A lower bound worked in full for HNCHNH, (5e, 4o)

The model geometry is planar C2v, with these bond lengths in Å: each C–N 1.33; N1–H1, N2–H3 1.03; C–H2 1.09. Angles: N2–C–N1 129°, H1–N1–C 110°. Dihedral: N2–C–N1–H1 0°. H is the Coulomb Hamiltonian of 5 electrons in the 4 natural orbitals of a ²A₂ CASSCF/cc-pVDZ solution, with 9 inner orbitals (6 a₁, 3 b₂) kept full.

Orbitals (C2v labels; main atomic weights):
1 (b₂): σ(N–H); N 2s 55%, N 2p 34%
2 (b₁): π(C–N); N 2p 53%, C 2p 47%
3 (a₂): nonbonding π; N 2p 99%
4 (b₁): π*(C–N); C 2p 52%, N 2p 47%

With E_pq = Σ_σ a†_pσ a_qσ, and leaving out the constant energy of the nuclei and inner orbitals, H = Σ h_pq E_pq + ½ Σ (pq|rs)(E_pq E_rs − δ_qr E_ps). The integrals below, rounded to whole millihartrees (mEh), define this finite model, whose lower bounds say nothing about the continuum. Those not related to them by permutation symmetry are zero.
h₁₁ = −2293, h₂₂ = −1913, h₃₃ = −1837, h₄₄ = −1558, h₂₄ = −86
(11|11) = 462, (22|22) = 424, (33|33) = 448, (44|44) = 462, (11|22) = 344, (11|33) = 407, (11|44) = 366, (22|33) = 397, (22|44) = 434, (33|44) = 408
(12|12) = 22, (13|13) = 49, (14|14) = 30, (23|23) = 133, (24|24) = 99, (34|34) = 122
(11|24) = 68, (12|14) = 25, (22|24) = −28, (23|34) = 121, (24|33) = 60, (24|44) = −31

Enclose its lowest doublet energy E by a trial state and a certificate short enough to check.

Energy bounds are rounded outwards (lower ones down, upper ones up), and floors on eigenvalues and the certificate's constant are rounded down. Gaps come from the printed energies.

The determinant Φ with occupations |2210⟩ has E₀ = 2h₁₁ + 2h₂₂ + h₃₃ + (11|11) + (22|22) + 4(11|22) + 2(11|33) + 2(22|33) − 2(12|12) − (13|13) − (23|23) = −6605. These orthogonal functions have its spin:
E₃₂E₄₃Φ, with squared norm 2 and coupling to Φ −h₂₄ − 2(11|24) + (12|14) − (22|24) + 2(23|34) − (24|33) = 185
E₄₂²Φ/2, with coupling to Φ (24|24) = 99, lies −2h₂₂ + 2h₄₄ − (22|22) + (44|44) − 4(11|22) + 4(11|44) − 2(22|33) + 2(33|44) + 2(12|12) − 2(14|14) + (23|23) − (34|34) = 853 above it
On Φ and these, H − E₀ has the lower triangle [0; 185, 1135; 99, −175, 853]. The coefficients 1, −0.17, −0.14 give E ≤ −6605 − 49.4297/1.0774 ≤ −6650.87. Full CI, which is numerically exact, gives E ≤ −6660.837, so the correlation energy E₀ − E is 55.837 mEh.

On 5 electrons, H is a sum over pairs of K = (h + h′)/4 + v, where h and h′ act on the pair's two electrons and v is their repulsion. A doublet has on average 4 singlet and 6 triplet pairs. Each costs at least K's lowest eigenvalue for its spin (the D condition). The normalized pair 11 has 2×(−2293)/4 + 462 = −684.5, and 12 has (−2293 − 1913)/4 + 344 ± 22. Here are K's blocks, as rounded lower triangles, each with a floor on its eigenvalues that was proved by exact elimination.
Singlet 11, 22, 24, 33, 44: [−684.5; 22.0, −532.5; 35.4, −70.0, −334.8; 49.0, 133.0, 171.1, −470.5; 30.0, 99.0, −74.2, 122.0, −317.0] ≥ −718.5
Singlet 12, 14: [−685.5; 71.5, −566.8] ≥ −719.1
Singlet 13: −576.5
Singlet 23, 34: [−407.5; 159.5, −318.8] ≥ −528.8
Triplet 12, 14: [−729.5; 21.5, −626.8] ≥ −733.9
Triplet 13: −674.5
Triplet 23, 34: [−673.5; 82.5, −562.8] ≥ −717.5
Triplet 24: at least −532.8
So E ≥ −4×719.1 − 6×733.9 = −7279.8, a gap of 1109% of the correlation energy.

Holes give the Q condition. The full shell has the Fock elements F₁₁ = −2293 + 462 + 2×344 − 22 + 2×407 − 49 + 2×366 − 30 = 302, F₂₂ = −1913 + 424 + 2×344 − 22 + 2×397 − 133 + 2×434 − 99 = 607, F₃₃ = −1837 + 448 + 2×407 − 49 + 2×397 − 133 + 2×408 − 122 = 731, F₄₄ = −1558 + 462 + 2×366 − 30 + 2×434 − 99 + 2×408 − 122 = 1069 and F₂₄ = −35, and the energy tr(h + F) = −4892. Its 3 holes have −F for h and the same repulsion, and form 1.5 singlet and 1.5 triplet pairs.
Singlet 11, 22, 24, 33, 44: [160.0; 22.0, −183.0; 35.4, −14.8, −305.0; 49.0, 133.0, 171.1, −283.0; 30.0, 99.0, −19.1, 122.0, −607.0] ≥ −668.2
Singlet 12, 14: [−88.5; 110.5, −289.5] ≥ −338.4
Singlet 13: −60.5
Singlet 23, 34: [−139.0; 198.5, −370.0] ≥ −484.2
Triplet 12, 14: [−132.5; 60.5, −349.5] ≥ −365.3
Triplet 13: −158.5
Triplet 23, 34: [−405.0; 43.5, −614.0] ≥ −622.7
Triplet 24: −503.0
So E ≥ −4892 − 1.5×668.2 − 1.5×622.7 ≥ −6828.4, a gap of 300%.

Subtracting squares first does better. Let γ_pq = ⟨E_pq⟩ and Γ_pq,rs = Σ_στ ⟨a†_pσ a†_qτ a_sτ a_rσ⟩ = Γ_qp,sr = Γ_rs,pq in a real state, so that ⟨H⟩ = Σ h_pq γ_pq + ½ Σ (pr|qs) Γ_pq,rs. ‖B‖² is ⟨B†B⟩ summed over any spin components, P†_pq = a†_p↑a†_q↓ + a†_q↑a†_p↓ (one term if p = q), T†_pq creates a normalized triplet pair, and σ_pq = a†_p σ a_q with Pauli's matrices.
s₁ = ‖P†₁₃‖² = 2 − γ₁₁ − γ₃₃ + Γ₁₃,₁₃ + Γ₁₃,₃₁
s₂ = ‖P†₁₄ + 0.43P†₁₂‖² = 2.3698 − 1.1849γ₁₁ − 0.1849γ₂₂ − γ₄₄ − 0.86γ₂₄ + 0.1849Γ₁₂,₁₂ + 0.1849Γ₁₂,₂₁ + Γ₁₄,₁₄ + Γ₁₄,₄₁ + 0.86Γ₁₂,₁₄ + 0.86Γ₁₂,₄₁
s₃ = ‖E₂₃ + 0.79E₃₄ + 0.33E₃₂ + 0.24E₄₃‖² = 0.1089γ₂₂ + 1.0576γ₃₃ + 0.6241γ₄₄ + 0.5214γ₂₄ + 1.1089Γ₂₃,₃₂ + 0.6817Γ₃₄,₄₃ + 0.66Γ₂₂,₃₃ + 1.0014Γ₂₃,₃₄ + 1.7384Γ₂₄,₃₃ + 0.3792Γ₃₃,₄₄
s₄ = ‖P†₁₁ + 0.26P†₃₃‖² = 1.0676 − γ₁₁ − 0.0676γ₃₃ + 0.5Γ₁₁,₁₁ + 0.0338Γ₃₃,₃₃ + 0.26Γ₁₁,₃₃
s₅ = ‖T†₁₄ + 0.4T†₁₂‖² = 3.48 − 1.74γ₁₁ − 0.24γ₂₂ − 1.5γ₄₄ − 1.2γ₂₄ + 0.08Γ₁₂,₁₂ − 0.08Γ₁₂,₂₁ + 0.5Γ₁₄,₁₄ − 0.5Γ₁₄,₄₁ + 0.4Γ₁₂,₁₄ − 0.4Γ₁₂,₄₁
s₆ = ‖P†₁₁ + 0.39P†₂₂ + 0.11P†₄₄‖² = 1.1642 − γ₁₁ − 0.1521γ₂₂ − 0.0121γ₄₄ + 0.5Γ₁₁,₁₁ + 0.07605Γ₂₂,₂₂ + 0.00605Γ₄₄,₄₄ + 0.39Γ₁₁,₂₂ + 0.11Γ₁₁,₄₄ + 0.0429Γ₂₂,₄₄
s₇ = ‖P†₁₂ − 0.43P†₁₄‖² = 2.3698 − 1.1849γ₁₁ − γ₂₂ − 0.1849γ₄₄ + 0.86γ₂₄ + Γ₁₂,₁₂ + Γ₁₂,₂₁ + 0.1849Γ₁₄,₁₄ + 0.1849Γ₁₄,₄₁ − 0.86Γ₁₂,₁₄ − 0.86Γ₁₂,₄₁
s₈ = ‖P†₂₂ − 0.41P†₁₁ + 0.14P†₄₄‖² = 1.1877 − 0.1681γ₁₁ − γ₂₂ − 0.0196γ₄₄ + 0.08405Γ₁₁,₁₁ + 0.5Γ₂₂,₂₂ + 0.0098Γ₄₄,₄₄ − 0.41Γ₁₁,₂₂ − 0.0574Γ₁₁,₄₄ + 0.14Γ₂₂,₄₄
s₉ = ‖σ₁₄ − 0.04σ₄₁‖² = 0.0048γ₁₁ + 3γ₄₄ − 2.0032Γ₁₄,₁₄ − 1.0016Γ₁₄,₄₁ + 0.24Γ₁₁,₄₄
s₁₀ = ‖E₂₄ + 0.93E₃₃ + 0.2E₄₂ − 0.94‖² = 0.8836 + 0.04γ₂₂ − 0.8835γ₃₃ + γ₄₄ − 2.256γ₂₄ + 1.04Γ₂₄,₄₂ + 0.8649Γ₃₃,₃₃ + 0.4Γ₂₂,₄₄ + 2.232Γ₂₃,₄₃

In ⟨H⟩ − 127.5s₁ − 191.7s₂ − 179s₃ − 199s₄ − 125.7s₅ − 195s₆ − 75.1s₇ − 131s₈ − 36s₉ − 32s₁₀, these coefficients change:
constant: −2×127.5 − 2.3698×191.7 − 1.0676×199 − 3.48×125.7 − 1.1642×195 − 2.3698×75.1 − 1.1877×131 − 0.8836×32 ≥ −1948.04
γ₁₁: −2293 + 127.5 + 1.1849×191.7 + 199 + 1.74×125.7 + 195 + 1.1849×75.1 + 0.1681×131 − 0.0048×36 ≈ −1214.8
γ₂₂: −1913 + 0.1849×191.7 − 0.1089×179 + 0.24×125.7 + 0.1521×195 + 75.1 + 131 − 0.04×32 ≈ −1632.4
γ₃₃: −1837 + 127.5 − 1.0576×179 + 0.0676×199 + 0.8835×32 ≈ −1857.09
γ₄₄: −1558 + 191.7 − 0.6241×179 + 1.5×125.7 + 0.0121×195 + 0.1849×75.1 + 0.0196×131 − 3×36 − 32 ≈ −1410.65
γ₂₄: −172 + 0.86×191.7 − 0.5214×179 + 1.2×125.7 − 0.86×75.1 + 2.256×32 ≈ 57.98
Γ₁₁,₁₁: 231 − 0.5×199 − 0.5×195 − 0.08405×131 ≈ 22.99
Γ₁₂,₁₂: 344 − 0.1849×191.7 − 0.08×125.7 − 75.1 ≈ 223.4
Γ₁₂,₂₁: 22 − 0.1849×191.7 + 0.08×125.7 − 75.1 ≈ −78.49
Γ₁₃,₁₃: 407 − 127.5 = 279.5
Γ₁₃,₃₁: 49 − 127.5 = −78.5
Γ₁₄,₁₄: 366 − 191.7 − 0.5×125.7 − 0.1849×75.1 + 2.0032×36 ≈ 169.68
Γ₁₄,₄₁: 30 − 191.7 + 0.5×125.7 − 0.1849×75.1 + 1.0016×36 ≈ −76.68
Γ₂₂,₂₂: 212 − 0.07605×195 − 0.5×131 ≈ 131.67
Γ₂₃,₃₂: 133 − 1.1089×179 ≈ −65.49
Γ₂₄,₄₂: 99 − 1.04×32 = 65.72
Γ₃₃,₃₃: 224 − 0.0338×199 − 0.8649×32 ≈ 189.6
Γ₃₄,₄₃: 122 − 0.6817×179 ≈ −0.02
Γ₄₄,₄₄: 231 − 0.00605×195 − 0.0098×131 ≈ 228.54
Γ₁₁,₂₂: 22 − 0.39×195 + 0.41×131 = −0.34
Γ₁₁,₃₃: 49 − 0.26×199 = −2.74
Γ₁₁,₄₄: 30 − 0.11×195 + 0.0574×131 − 0.24×36 ≈ 7.43
Γ₁₂,₁₄: 136 − 0.86×191.7 − 0.4×125.7 + 0.86×75.1 ≈ −14.56
Γ₁₂,₄₁: 50 − 0.86×191.7 + 0.4×125.7 + 0.86×75.1 ≈ 0
Γ₂₂,₃₃: 133 − 0.66×179 = 14.86
Γ₂₂,₄₄: 99 − 0.0429×195 − 0.14×131 − 0.4×32 ≈ 59.49
Γ₂₃,₃₄: 242 − 1.0014×179 ≈ 62.75
Γ₂₃,₄₃: 120 − 2.232×32 ≈ 48.58
Γ₂₄,₃₃: 242 − 1.7384×179 ≈ −69.17
Γ₃₃,₄₄: 122 − 0.3792×179 ≈ 54.12
Sharing each, unrounded, among its equal moments gives new integrals, and a new K.
Singlet 11, 22, 24, 33, 44: [−561.42; −0.34, −552.86; 35.36, −29.35, −261.04; −2.74, 14.86, −48.91, −549.35; 7.43, 59.49, −33.59, 54.12, −248.25] ≥ −566.89
Singlet 12, 14: [−566.89; −0.03, −563.36] ≥ −566.90
Singlet 13: at least −566.98
Singlet 23, 34: [−540.86; 62.91, −408.96] ≥ −566.06
Triplet 12, 14: [−409.91; −0.03, −410.01] ≥ −410.02
Triplet 13: at least −409.98
Triplet 23, 34: [−409.88; −0.16, −408.91] ≥ −409.91
Triplet 24: at least −392.49
So E ≥ −1948.04 − 4×566.98 − 6×410.02 = −6676.08, a gap of 27%, and with the short trial state −6676.08 ≤ E ≤ −6650.87.

What each square buys, with the weights optimized afresh each time:
square | E ≥ with those up to it | E ≥ with all but it
s₁ | −7247 | −6819.3
s₂ | −7223 | −6949
s₃ | −7194 | −7207
s₄ | −7079 | −6820.0
s₅ | −6930 | −6850.0
s₆ | −6876 | −6868
s₇ | −6833.9 | −6842.9
s₈ | −6758.8 | −6817.3
s₉ | −6701.9 | −6758.8
s₁₀ | −6674.7 | −6701.9

A semidefinite program over all squares of aa, a†a† and a†a (DQG) certifies −6662.367 (a gap of 2.7%, in 0.02 s). Adding T1 and T2′, the sums of two squares of cubic operators whose three-electron terms cancel, gives −6660.838 (exact but for rounding).